Stability against breakup of charges (+3, −2, −2, −2, +3) of masses (3, 3, 3, 3, 1) in a plane

Five point charges move in a continuous plane, with H = Σ pᵢ²/2mᵢ + Σᵢ<ⱼ qᵢqⱼ/rᵢⱼ and ħ = 1. Particles 1 to 5 have charges +3, −2, −2, −2, +3 and masses 3, 3, 3, 3, 1. E is the bottom of the spectrum, at zero total momentum. No exclusion principle is imposed, as if identical particles were bosons or all had different internal states. Labels such as 12 name groups of particles. Is there a bound state, and by how much?

All bounds are rounded outwards (lower ones down, upper ones up). Percentages come from the printed numbers and, except the first trial function's, are rounded down.

By the HVZ theorem the continuum starts at the lowest breakup into two fragments. A trial energy proves binding only against lower bounds on those. A fragment with no attraction counts as 0, and a pair with attraction −g/r and ν = 1/mᵢ + 1/mⱼ has −2g²/ν. Triples are bounded below by a verified local energy (Barta) or by their pairs, and quadruples by a splitting into triples. Upper bounds come from Gaussians or from their own breakups. Rounded outwards:
12, 13, 14: g = 6, ν = 2/3, energy −108
25, 35, 45: g = 6, ν = 4/3, energy −54
123, 124, 134: [−147.544, −146.712], at least 35% below its pair 12
125, 135, 145: [−108.181, −108.000], not shown to be below its pair 12
235, 245, 345: [−76.751, −76.217], at least 41% below its pair 25
1234: [−164.401, −146.712]
1235, 1245, 1345: [−202.699, −174.793]
2345: [−88.009, −76.217]

The breakups, up to symmetry, are:
fragments | their charges | energy
123 + 45 | −1, +1 | [−201.544, −200.712]
235 + 14 | −1, +1 | [−184.751, −184.217]
1235 + 4 | +2, −2 | [−202.699, −174.793]
1234 + 5 | −3, +3 | [−164.401, −146.712]
125 + 34 | +4, −4 | [−108.181, −108.000]
2345 + 1 | −3, +3 | [−88.009, −76.217]
234 + 15 | −6, +6 | 0
The threshold is in [−202.699, −200.712]. If the lowest breakup has oppositely charged fragments, their 1/r tail binds them. Here every breakup is of that type. So the system is bound whatever a trial function gives.

A first trial function is exp(−Σ aᵢⱼrᵢⱼ²), with a₁₂ = a₁₃ = a₁₄ = 47, a₂₅ = a₃₅ = a₄₅ = 10 and the rest zero. Its kinetic energy is Σaν ≈ (3 × 47 × 2/3 + 3 × 10 × 4/3) ≈ 134.0. Each ⟨1/r⟩ is √(2π/Ω), where Ω is the pair's resistance in a network of conductances aᵢⱼ: Ω₁₂ = Ω₁₃ = Ω₁₄ = 0.01879, Ω₁₅ = 0.04043, Ω₂₃ = Ω₂₄ = Ω₃₄ = 0.03509, Ω₂₅ = Ω₃₅ = Ω₄₅ = 0.04503. The potential energy is −18 × 18.29 + 9 × 12.47 + 12 × 13.38 − 18 × 11.81 ≈ −269.0. The total, about −135.0, is 33% short of −202.699.

Sums of such Gaussians, symmetrized and with every aᵢⱼ locally optimized as a random search adds terms, under a growing cap on their widths, give in ball arithmetic the upper bounds U. Margins are relative, and rounded down.
Gaussians | U | margin below −202.699 | below −200.712 (no proof) | seconds
1 | −179.6 | −11.4% | −10.6% | 0.03
4 | −215.4 | 6.26% | 7.31% | 0.2
12 | −229.6 | 13.2% | 14.3% | 1.1
35 | −232.481 | 14.6% | 15.8% | 3.5
100 | −233.013 | 14.9% | 16.0% | 12
300 | −233.077 | 14.9% | 16.1% | 62

U first passes −202.699 with four Gaussians. The system is bound, by at least 30.3. A separate splitting of H into triples gives E ≥ −320.39, so the binding energy is at most 120.

In the last trial state (⟨1/r⟩ is rounded so as to raise the energy, and ⟨r⟩ is uncertified):
pairs | qᵢqⱼ | ⟨1/r⟩ | ⟨r⟩ | ⟨r⟩ of the pair alone
12, 13, 14 | −6 | 24.884 | 0.0875 | 0.0556
15 | +9 | 11.394 | 0.133 | –
23, 24, 34 | +4 | 13.127 | 0.120 | –
25, 35, 45 | −6 | 15.460 | 0.122 | 0.111